Ground-state bootstrap of a soft mode with two components

On the whole of ℝ², with ħ = 1, H = ½(p_x² + p_y²) + V and
  V = 0.5(x² + y²) + 0.1(x² + y²)² + 0.5x²y².
Bound the ground energy E₀ on both sides.

Bounds, including derived ones, are rounded outwards (lower ones down, upper ones up). Widths, growth factors and percentages come from the printed numbers, and keep two significant digits.

Expanded, V = 0.1x⁴ + 0.7x²y² + 0.1y⁴ + 0.5x² + 0.5y². The ground state is invariant under y → −y, x → −x and (x, y) → (y, x). The partial derivatives of V are
  V_x = 0.4x³ + 1.4xy² + x
  V_y = 1.4x²y + 0.4y³ + y
Stationarity, ⟨[H, O]⟩ = 0, gives
  O = xp_x: ⟨p_x²⟩ = 0.4⟨x⁴⟩ + 1.4⟨x²y²⟩ + ⟨x²⟩
So E₀ = ⟨ε⟩, with ε = 0.3x⁴ + 2.1x²y² + 0.3y⁴ + x² + y².

Every state has ⟨O†O⟩ ≥ 0, and the ground state also has ⟨O†[H, O]⟩ ≥ 0, as O cannot lower its energy. For O = ∂_x + W, with a polynomial W, these are ⟨P⟩ ≥ 0 and ⟨N⟩ ≥ 0, where
  P = xV_x + W² − W_x, N = ½V_xx − 2WV_x + 0.5|∇W|², and likewise in the other variables.

From below:
  O = ∂_x + 1.2x: P₁ = 0.4x⁴ + 1.4x²y² + 2.44x² − 1.2
  O = ∂_y + 1.2y: P₂ = 1.4x²y² + 0.4y⁴ + 2.44y² − 1.2
  ε − 0.5P₁ − 0.5P₂ = 0.1x⁴ + 0.7x²y² + 0.1y⁴ − 0.22x² − 0.22y² + 1.2
This equals 1.073 + 0.503x²y² + vᵀGv, where the positive pivots of G's Gaussian elimination show that it is a sum of squares:
  v = (y², x², 1), G = [0.1, 0.0985, −0.11; 0.0985, 0.1, −0.11; −0.11, −0.11, 0.127], pivots ≈ 0.10, 0.0030, 0.0051
Hence E₀ ≥ 1.073.

From above:
  O = ∂_x + 1.6x: N₃ = −1.28x⁴ − 4.48x²y² − 2.6x² + 0.7y² + 1.78
  O = ∂_y + 1.6y: N₄ = −4.48x²y² − 1.28y⁴ + 0.7x² − 2.6y² + 1.78
  −ε − 0.35N₃ − 0.35N₄ = 0.148x⁴ + 1.036x²y² + 0.148y⁴ − 0.335x² − 0.335y² − 1.246
This equals −1.445 + 0.744x²y² + vᵀGv:
  v = (y², x², 1), G = [0.148, 0.146, −0.1675; 0.146, 0.148, −0.1675; −0.1675, −0.1675, 0.199], pivots ≈ 0.15, 0.0040, 0.0081
Hence E₀ ≤ 1.445.

From below:
  O = ∂_x + 1.14x + 0.095x³ + 0.332xy²: P₅ = 0.009025x⁶ + 0.06308x⁴y² + 0.110224x²y⁴ + 0.6166x⁴ + 2.15696x²y² + 2.0146x² − 0.332y² − 1.14
  O = ∂_x + 1.14x + 0.095x³ + 0.33xy²: N₆ = −0.076x⁶ − 0.53x⁴y² − 0.924x²y⁴ − 1.0613875x⁴ − 3.54015x²y² + 0.05445y⁴ − 1.3551x² + 1.0762y² + 1.1498
  O = ∂_y + 1.14y + 0.332x²y + 0.095y³: P₇ = 0.110224x⁴y² + 0.06308x²y⁴ + 0.009025y⁶ + 2.15696x²y² + 0.6166y⁴ − 0.332x² + 2.0146y² − 1.14
  O = ∂_y + 1.14y + 0.33x²y + 0.095y³: N₈ = −0.924x⁴y² − 0.53x²y⁴ − 0.076y⁶ + 0.05445x⁴ − 3.54015x²y² − 1.0613875y⁴ + 1.0762x² − 1.3551y² + 1.1498
  ε − 0.606P₅ − 0.0731N₆ − 0.606P₇ − 0.0731N₈ = 0.00008645x⁶ + 0.001265176x⁴y² + 0.001265176x²y⁴ + 0.00008645y⁶ − 0.00005246875x⁴ + 0.00333441x²y² − 0.00005246875y⁴ + 0.00073199x² + 0.00073199y² + 1.21357924
This equals 1.21357924 + Σ vᵀGv:
  v = (xy², x³, x), G = [0.001465176, 0.000132588, 0.000867205; 0.000132588, 0.00008645, −0.000026234375; 0.000867205, −0.000026234375, 0.00073199], pivots ≈ 0.0015, 7.4×10⁻⁵, 7.1×10⁻⁵
  v = (y³, x²y, y), G = [0.00008645, −0.0001, −0.000026234375; −0.0001, 0.001, 0.0008; −0.000026234375, 0.0008, 0.00073199], pivots ≈ 8.6×10⁻⁵, 8.8×10⁻⁴, 5.4×10⁻⁵
Hence E₀ ≥ 1.21357924.

Give weight 1 to x and y and weight 2 to each momentum. Both conditions, for all O up to a total weight, and stationarity, for products of two such O, form a semidefinite program in the moments. Its least and greatest ⟨H⟩ bound E₀, and its duals are checked exactly. The width between the bounds is relative to the zero-point energy, E₀ − min V ≈ 1.22.

constraints | free moments | lower | upper | width | seconds
⟨V⟩ with position moments only | 3 | 0 | none | — | 0.02
weight 2, without ⟨O†[H, O]⟩ ≥ 0 | 3 | 1.08 | none | — | 0.03
weight 2 (8 operators) | 3 | 1.08 | 1.44 | 0.30 | 0.05
weight 3 (16 operators) | 6 | 1.21653 | 1.2259 | 0.0077 | 0.09
weight 4 (30 operators) | 10 | 1.2171060 | 1.217183 | 6.3×10⁻⁵ | 0.1
weight 5 (50 operators) | 15 | 1.21710781 | 1.21710786 | 4.1×10⁻⁸ | 0.2

Trial states give E₀ ≤ 1.2217 (Hartree product) and E₀ ≤ 1.21710782 (44 oscillator states a variable). The bootstrap's upper bound passes the first at weight 4.

With constraints left out at weight 4, each bound's distance from the opposite end of the best interval, [1.21710781, 1.21710782], grows by the factor in brackets:

restriction | lower | upper
no product of two momenta | 1.217094 (×7.6) | 1.217185 (×1.0)
no O above weight 2 mixes variables | 1.2128 (×2400) | 1.234 (×220)
⟨O†O⟩ only without momenta | 1.06 (×86000) | 1.235 (×240)
⟨O†[H, O]⟩ ≥ 0 only to weight 3, stationarity kept | 1.21653 (×320) | 1.2259 (×120)
⟨O†O⟩ only to weight 3 | 1.21654 (×310) | 1.2189 (×24)

The same constraints bound other means. The further columns are uncertified.

mean of | certified at weight 4 | a loose optimum at weight 2, without ⟨O†[H, O]⟩ ≥ 0 | Hartree product state
x² | [0.36482, 0.36501] | 0.43 | 0.36
x²y² | [0.12075, 0.12098] | 0 within 10⁻⁴ | 0.13
x⁴ | [0.38907, 0.38925] | 0.37 | 0.38
p_x² | [0.68973, 0.68985] | 0.58 | 0.69

The variance of x is at least 0.364, so the dipole sum rule makes its polarizability at least 4 × 0.364² ≥ 0.529. A Gaussian with variances 0.36 and 0.36 gives E₀ ≤ 1.22293, above the best upper bound by 0.48% of the zero-point energy. The harmonic approximation min V + ½Σω, with min V ≈ 0 and ω ≈ 1, 1, gives 1, which is provably too low.